Bottom of the lowest band, from local energies, in a body-centred cubic lattice with space group Ia3̄d

A particle in the infinite continuum has H = −∇² + V, where

V = −C₁ + 1.5 C₂
C₁ = cos(2x + 2y) + cos(2x − 2y) + cyclic
C₂ = cos 3x sin 3y sin 2z + cyclic

Lengths are in units of a/2π and energies of (2πħ/a)²/2m, for a cube of side a. Reciprocal vectors G = (h, j, l) have integer entries with h + j + l even, and |G|² = h² + j² + l². Bound the least energy E₀, which is measured from V's mean. “+ cyclic” adds the two images, under x → y → z → x, of all the terms before it in its sum.

Bounds are rounded outwards (lower ones down, upper ones up). Percentages come from the printed numbers.

Term by term V ≥ −(1×6 + 1.5×3) = −10.5, and subdividing the cell proves V ≥ v = −6.01. To improve on E₀ ≥ −6.01, write H = (∇ + ∇S)†·(∇ + ∇S) + ε, with S real and periodic. Here ε = V + ∇²S − |∇S|² is the local energy of exp(−S). The first term is nonnegative and annihilates exp(−S), so min ε ≤ E₀ ≤ max ε (Barta).

Build S from C₁ and C₂. Each symmetrized wave C below has −∇²C = tC, so its coefficient in ∇Cᵢ·∇Cⱼ is that in CᵢCⱼ times (tᵢ + tⱼ − t)/2.

wave | t | size at most
C₁ | 8 | 6
C₂ | 22 | 3
C₃ = sin 2x cos y sin z + cyclic | 6 | 3
C₄ = cos 4x + cos 4y + cos 4z | 16 | 3
C₅ = cos 4x cos 2y cos 2z + cyclic | 24 | 3
C₆ = sin 4x cos 3y sin z + sin 4x cos y sin 3z + cyclic | 26 | 6
C₇ = sin 5x sin 2y cos z + cos 5x sin y sin 2z + cyclic | 30 | 6
C₈ = cos(4x + 4y) + cos(4x − 4y) + cyclic | 32 | 6
C₉ = sin 6x cos y sin z + cyclic | 38 | 3
C₁₀ = sin 5x sin 4y cos 3z + cos 5x sin 3y sin 4z + cyclic | 50 | 6
C₁₁ = cos 6x cos 4y − cos 6x cos 4z + cyclic | 52 | 6
C₁₂ = cos 5x sin 5y sin 2z + cyclic | 54 | 3
C₁₃ = sin 6x cos 5y sin z + sin 6x cos y sin 5z + cyclic | 62 | 6
C₁₄ = cos(6x + 6y) + cos(6x − 6y) + cyclic | 72 | 6
C₁₅ = sin 6x cos 5y sin 5z + cyclic | 86 | 3
C₁₆ = cos 6x cos 6y cos 4z + cyclic | 88 | 3

C₁² = 3 + 2 C₁ + 2 C₄ + 4 C₅ + (1/2) C₈, so |∇C₁|² = 24 + 8 C₁ − 16 C₅ − 4 C₈
C₁C₂ = (1/2) C₃ + (1/2) C₆ + (1/2) C₇ + (1/2) C₁₀ + (1/2) C₁₂, so ∇C₁·∇C₂ = 6 C₃ + C₆ − 5 C₁₀ − 6 C₁₂
C₂² = 3/8 − (1/8) C₄ − (1/4) C₉ + (1/8) C₁₁ + (1/4) C₁₃ − (1/16) C₁₄ − (1/4) C₁₅ + (1/8) C₁₆, so |∇C₂|² = 33/4 − (7/4) C₄ − (3/4) C₉ − (1/2) C₁₁ − (9/4) C₁₃ + (7/8) C₁₄ + (21/4) C₁₅ − (11/4) C₁₆

For S = s₁C₁ + s₂C₂, ε has mean −24 s₁² − 8.25 s₂², and its terms include C₁ times −1 − 8 s₁ − 8 s₁² and C₂ times 1.5 − 22 s₂.

The coefficients −0.125 and 3/44 would make ∇²S cancel V. Tuned for a term-by-term estimate, S = −0.13 C₁ + 0.068 C₂ gives
ε = −0.443748 − 0.0952 C₁ + 0.004 C₂ + 0.10608 C₃ + 0.008092 C₄ + 0.2704 C₅ + 0.01768 C₆ + 0.0676 C₈ + 0.003468 C₉ − 0.0884 C₁₀ + 0.002312 C₁₁ − 0.10608 C₁₂ + 0.010404 C₁₃ − 0.004046 C₁₄ − 0.024276 C₁₅ + 0.012716 C₁₆.
The waves add up to at most 3.3192 in size, so E₀ ≥ −3.763.

Tuned for the true minimum, S = −0.12 C₁ + 0.06 C₂ gives
ε = −0.3753 − 0.1552 C₁ + 0.18 C₂ + 0.0864 C₃ + 0.0063 C₄ + 0.2304 C₅ + 0.0144 C₆ + 0.0576 C₈ + 0.0027 C₉ − 0.072 C₁₀ + 0.0018 C₁₁ − 0.0864 C₁₂ + 0.0081 C₁₃ − 0.00315 C₁₄ − 0.0189 C₁₅ + 0.0099 C₁₆.
Subdivision proves −1.124 ≤ ε ≤ 0.27 everywhere.

Since min ε is concave in S, it can be maximized numerically, and then proved by subdivision. The listed waves join S in order of their terms' sizes in the last ε above. The shortfall is measured from the upper end of −0.5170 ≤ E₀ ≤ −0.5169, which Ritz's method and a Schur complement give in 520 fully symmetric functions (the ground state is positive, so it has that symmetry).

waves in S | rounded coefficients of C₁, C₂ | E₀ ≥ | relative shortfall | time
C₁ and C₂ | −0.12, 0.060 | −1.123 | 117% | 3.7 s
+ C₅, C₁₀ | −0.13, 0.070 | −0.796 | 54% | 0.7 s
+ C₃, C₈, C₁₂ | −0.14, 0.067 | −0.616 | 19% | 0.9 s
+ C₄, C₆, C₁₃, C₁₅, C₁₆ | −0.14, 0.065 | −0.603 | 17% | 1.4 s
+ C₇, C₉, C₁₁, C₁₄ | −0.14, 0.065 | −0.596 | 15% | 1.8 s

Second-order perturbation theory gives −1²×3/8 − 1.5²×(3/8)/22 ≈ −0.4134, which is provably too high, by about 20% of |E₀|.

Scale V by λ, and compare the first row's bound and relative shortfall with those of the Schur complement on the 7 functions of least t, which lowers λV among the rest to a floor proved afresh for each λ. Barta's bounds use the unrounded coefficients.

λ | E₀ at most | floor of λV | rounded coefficients in S | Barta | Schur
0.25 | −0.0273560 | −1.51 | −0.033, 0.017 | −0.0641 (134%) | −0.0273573 (0.0048%)
1 | −0.5169 | −6.01 | −0.12, 0.060 | −1.123 (117%) | −0.5190 (0.41%)
4 | −9.08 | −24.1 | −0.30, 0.17 | −11.28 (24%) | −10.82 (19%)
16 | −64.9 | −96.1 | −0.63, 0.40 | −67.6 (4.2%) | −90.5 (39%)

Barta's bound is the higher only at λ = 16.